Lower bounds from spin-reflection positivity for an acyclic C₁₂H₁₄ non-Kekulé diradical in the Pariser–Parr–Pople model

The molecule is C₁₂H₁₄, with the SMILES [CH2]C=CC=C(C=CC=C)C([CH2])=C. Its 12 carbons, numbered in that order, have one π orbital each, and the 11 bonds are 1–2–…–9, 10–11, 5–10 and 10–12. The Hamiltonian is H = −t Σ hᵢⱼ + U Σ nᵢ↑nᵢ↓ + Σ Vᵢⱼ(nᵢ − 1)(nⱼ − 1), where hᵢⱼ = Σσ (c†ᵢσ cⱼσ + h.c.) hops along a bond. Here t = 2.4 eV and U = 11.26 eV. The geometry is idealized as flat, with bonds of 1.4 Å and 120° angles; 1–2–3–4, 2–3–4–5, 3–4–5–6, 10–5–6–7, 4–5–10–11, 5–6–7–8 and 6–7–8–9 are trans. The last sum has each pair of atoms once. At r Å apart, Vᵢⱼ is Ohno's form U/√(1 + (Ur/14.4)²) rounded to 0.01 eV, which at the shortest distances gives 7.59 eV at 1.40 Å, 5.25 eV at 2.425 Å and 4.68 eV at 2.80 Å.

E(M) is the lowest energy of this finite lattice model with 12 π electrons and Sᶻ = M, that is, with total spin at least M. We certify these energies and the spin gap.

Bounds are rounded outwards (lower ones down, upper ones up), unless marked ≈. Differences and percentages come from the printed numbers, and errors marked < are rounded up.

Atoms 1, 3, 5, 7, 9, 11 and 12 form one sublattice, against five in the other, and we start from half the difference, M = 1. Exchange particles and holes for the down spins, with a sign on one sublattice. A state becomes a 792×792 matrix W, indexed by the occupations a of seven up electrons and b of seven down holes. H acts as L(W) = TW + WT + D∘W, where T is the spinless hopping, ∘ multiplies entries, and D(a, b) = ½Σᵢⱼ Vᵢⱼ(aᵢ − bᵢ)(aⱼ − bⱼ) with Vᵢᵢ = 11.26 eV. Moving one electron from atom 1 to 2 costs D = 11.26 − 7.59 = 3.67 eV. The matrix V has no eigenvalue below 1.80 eV, so the cross term −a·Vb is minus a Gram matrix.

Replacing a Hermitian W by |W| can't raise that term and changes no other, so some lowest state has W₀ ⪰ 0 (Lieb). If W ≻ 0 and L(W) ⪰ eW, then E(1) tr(W₀W) = tr(W₀L(W)) ≥ e tr(W₀W). This matrix form of Barta's bound needs only 792×792 factorizations for 627,264 amplitudes. The Hückel levels are ±5.158, ±3.883, ±3.704, ±2.400, ±1.483 and 0 (twice) eV. W = 1 has L(W) = 2T, so the lowest seven give e ≈ 2×(−16.628) = −33.256 eV. The best determinant found gives −22.03843 eV and a converged Lanczos vector −23.44205 eV. Errors below are measured from the latter, as shares of the correlation energy between the two, 1.40362 eV.

The matrix exp(−βT) is a projected spin-density-wave state, and multiplying its entries by exp(−gD), a Jastrow factor, keeps it positive (β and g are in 1/eV). With tr W² = 1 and δ = 10⁻⁷ added to the diagonal, the largest e and the Rayleigh quotient bracket E(1) (a dash is below −100):

β | g = 0 | g = 0.02 | g = 0.05 | g = 0.07 | g = 0.1
0.3 | [−31.0, −20.7] | [−25.8, −20.4] | [−25.5, −19.8] | [−25.7, −19.2] | [−26.3, −18.3]
0.5 | [–, −21.9] | [−68, −22.1] | [−27.3, −22.2] | [−24.5, −22.1] | [−25.0, −21.6]
0.7 | [–, −21.8] | [–, −22.3] | [−42, −22.77] | [−26.8, −22.85] | [−24.9, −22.71]
1.5 | [–, −21.2] | [–, −21.9] | [−72, −22.74] | [−52, −23.05] | [−39, −23.21]
3 | [–, −21.0] | [–, −21.7] | [−93, −22.60] | [−71, −22.94] | [−57, −23.15]
10 | [–, −20.9] | [–, −21.7] | [–, −22.58] | [–, −22.92] | [–, −23.14]

The best lower bound here, at β = 0.5 and g = 0.07, errs by 75%, and the best upper bound, at β = 1.5 and g = 0.1, by 17%. The latter state's own lower bound is worse than that of W = 1. Lanczos vectors grown from W = 1 needn't be positive, so δ is tuned for their lower bounds.

steps | least eigenvalue of W | δ | E(1) ≥ | error | E(1) ≤ | error
4 | −0.04 | 0.1 | −28.18 | 338% | −18.524 | 350%
8 | −0.01 | 0.1 | −25.07 | 116% | −22.634 | 58%
12 | −0.01 | 0.1 | −27.76 | 308% | −23.335 | 7.6%
16 | −0.003 | 0.03 | −28.07 | 330% | −23.4355 | 0.47%
24 | −7×10⁻⁵ | 0.001 | −24.93 | 106% | −23.44202 | 0.0021%
32 | −10⁻⁵ | 10⁻⁴ | −23.60 | 11% | −23.44205 | <0.0008%

After 105 Lanczos steps, W's eigenvalues begin 0.906, 0.215, 0.189, 0.143 and 0.132, and 33 of the 792 are below 10⁻⁷. With δ = 10⁻⁹ it proves −23.44207 ≤ E(1) ≤ −23.44205 eV, in 6.0 s. Other sectors go the same way.

M | size of W | free electrons | E(M) ≥ | E(M) ≤ | E(M) − E(M − 1)
0 | 924 | −33.256 | −23.4421 | −23.4420 | –
1 | 792 | −33.256 | −23.4421 | −23.4420 | [−0.0001, 0.0001]
2 | 495 | −30.290 | −21.1184 | −21.1183 | [2.3236, 2.3238]
3 | 220 | −25.490 | −17.6561 | −17.6560 | [3.4622, 3.4624]
4 | 66 | −18.082 | −12.3954 | −12.3953 | [5.2606, 5.2608]
5 | 12 | −10.316 | −7.0659 | −7.0658 | [5.3294, 5.3296]
6 | 1 | 0.000 | 0.0000 | 0.0000 | [7.0658, 7.0659]

So E(1) belongs to a triplet, no state lies more than 0.0001 eV below it, and the lowest state of higher spin is 2.3236 to 2.3238 eV above it, against 2.966 eV for free electrons.